Contact forces on a line: energy bounds for AAABBB with masses 1 : 1

Particles on a continuous line, at zero total momentum, have H = Σpᵢ²/2mᵢ − Σgᵢⱼ δ(xᵢ − xⱼ), with ħ = 1, masses m_A = 1 and m_B = 1, and couplings g_AA = 0, g_AB = 4 and g_BB = −1. Like particles are bosons. Bound the bottom E of the spectrum of AAABBB, and test its stability.

Bounds given as decimals are rounded outwards (lower ones down, upper ones up), and decimal values of ε down. Percentages come from the printed numbers.

Pairs. If the kinetic energy is shared out as Σaᵢⱼpᵢⱼ², with pᵢⱼ conjugate to xᵢ − xⱼ, each attractive pair contributes at least −g²/4a. With μ the reduced mass, the naive a = 1/(10μ) drops the pairs' overall motion, and Hall and Post's a = (mᵢ + mⱼ)/(2μΣm) does not. Their optimized version also mixes spectators' momenta into each pᵢⱼ (particles are numbered alphabetically). Percentages are gaps to the best upper bound, relative to its size.
The attractive pairs AB get a = 1/5 and E ≥ 9 × (−20) = −180 (275%), or a = 1/3 and E ≥ 9 × (−12) = −108 (125%). With p₁₄ = (p₁ − p₄)/2 − (2/37)(p₂ + p₃) + (2/37)(p₅ + p₆), the shares can be a = 0.5426, rounded down, and E ≥ −66.35 (38%).

Orderings. Cut space into the orderings of the particles, and split each contact's g into shares y and y′ for the two orderings that meet there. In one ordering, give the particles numbers u that step up by y from left to right. Completing the squares |∂ᵢΨ + 2mᵢuᵢΨ|², with Σmu shifted to 0, absorbs those shares and leaves the energy ε = −2[Σmu² − (Σmu)²/Σm], so E ≥ min ε. One choice is y = g/2. Another is Barta's, 2mᵢuᵢ = −∂ᵢ ln ψ for ψ = exp(−Σκᵢⱼ|xᵢ − xⱼ|) with κ = μg, and then ε is ψ's local energy. Mirror images are counted together.
Here κ = 0 (AA), 2 (AB) and −1/2 (BB).
ordering | ε for y = g/2 | 2mu from ψ | its ε
AAABBB | −31/4 | −6, −6, −6, 7, 6, 5 | −109
AABABB | −845/12 | −6, −6, 3, −2, 6, 5 | −73
AABBAB | −545/12 | −6, −6, 3, 2, 2, 5 | −57
AABBBA | −55/4 | −6, −6, 3, 2, 1, 6 | −61
ABAABB | −605/12 | −6, −1, −2, −2, 6, 5 | −53
ABABAB | −140 | −6, −1, −2, 2, 2, 5 | −37
ABABBA | −230/3 | −6, −1, −2, 2, 1, 6 | −41
ABBAAB | −110/3 | −6, −1, −2, 2, 2, 5 | −37
BAAABB | −79/4 | −5, −2, −2, −2, 6, 5 | −49
BAABAB | −260/3 | −5, −2, −2, 2, 2, 5 | −33
Halving is limited by ABABAB, where u = (0, 2, 4, 6, 8, 10) and E ≥ −2[220 − 30²/6] = −140 (192%). Barta's choice is limited by AAABBB, and gives E ≥ −109 (127%).

Best shares. Maximizing min ε, with y + y′ ≥ g at each contact, is a convex problem, whose solution is rounded here. The last column compares its multipliers with the orderings' probabilities in the best one-term trial state, each rounded so that they add up to 1.
ordering | y | ε | probability
AAABBB | 0, 0, 4.5, −0.5, −0.5 | −49.00 | 0.069 / 0.040
AABABB | 0, 2.96, −0.5, 2.71, −0.5 | −49.08 | 0.089 / 0.067
AABBAB | 0, 3.42, −0.5, 1.29, 1.15 | −48.98 | 0.099 / 0.093
AABBBA | 0, 3.78, −0.5, −0.5, 2.85 | −49.18 | 0.088 / 0.085
ABAABB | 1.62, 1.04, 0, 3.17, −0.5 | −49.15 | 0.103 / 0.093
ABABAB | 1.91, 0.58, 1.46, 0.83, 1.42 | −48.93 | 0.116 / 0.130
ABABBA | 2.17, 0.22, 2, −0.5, 2.58 | −49.09 | 0.106 / 0.119
ABBAAB | 2.31, −0.5, 2.54, 0, 1.83 | −48.97 | 0.113 / 0.130
BAAABB | 2.38, 0, 0, 3.54, −0.5 | −49.00 | 0.100 / 0.102
BAABAB | 2.09, 0, 2, 0.46, 1.69 | −49.12 | 0.117 / 0.141
So E ≥ −49.18, and with six decimals in y, E ≥ −49.05 (2.3%, 0.1 s).

Upper bounds. The state exp(−Σ c × gap between neighbours) is continuous if each rate c depends only on the two groups that the gap separates, and an ordering then has weight Π1/c, as does its mirror image.
Barta's ψ has c = 6 (A|AABBB), 5 (B|AAABB), 12 (AA|ABBB), 7 (AB|AABB), 11 (BB|AAAB), 18 (AAA|BBB) and 9 (AAB|ABB), and the weighted mean of its ε gives E ≤ −46.62. Rates (6, 5.5, 11, 7.9, 11, 16, 9.6) give −47.66, and a sum of six such terms gives −47.97 (5.7 s).

Result. The same method bounds the fragments, whose energies are the break-up thresholds. For the whole cluster, −49.05 ≤ E ≤ −47.97. The thresholds obey E(AAABB) ≥ −30.80, E(AABBB) ≥ −27.98, E(AABB) + E(AB) ≥ −22.38 and E(ABB) + E(AAB) ≥ −16.27, and the rest are no lower than the last, so AAABBB is stable by at least 17.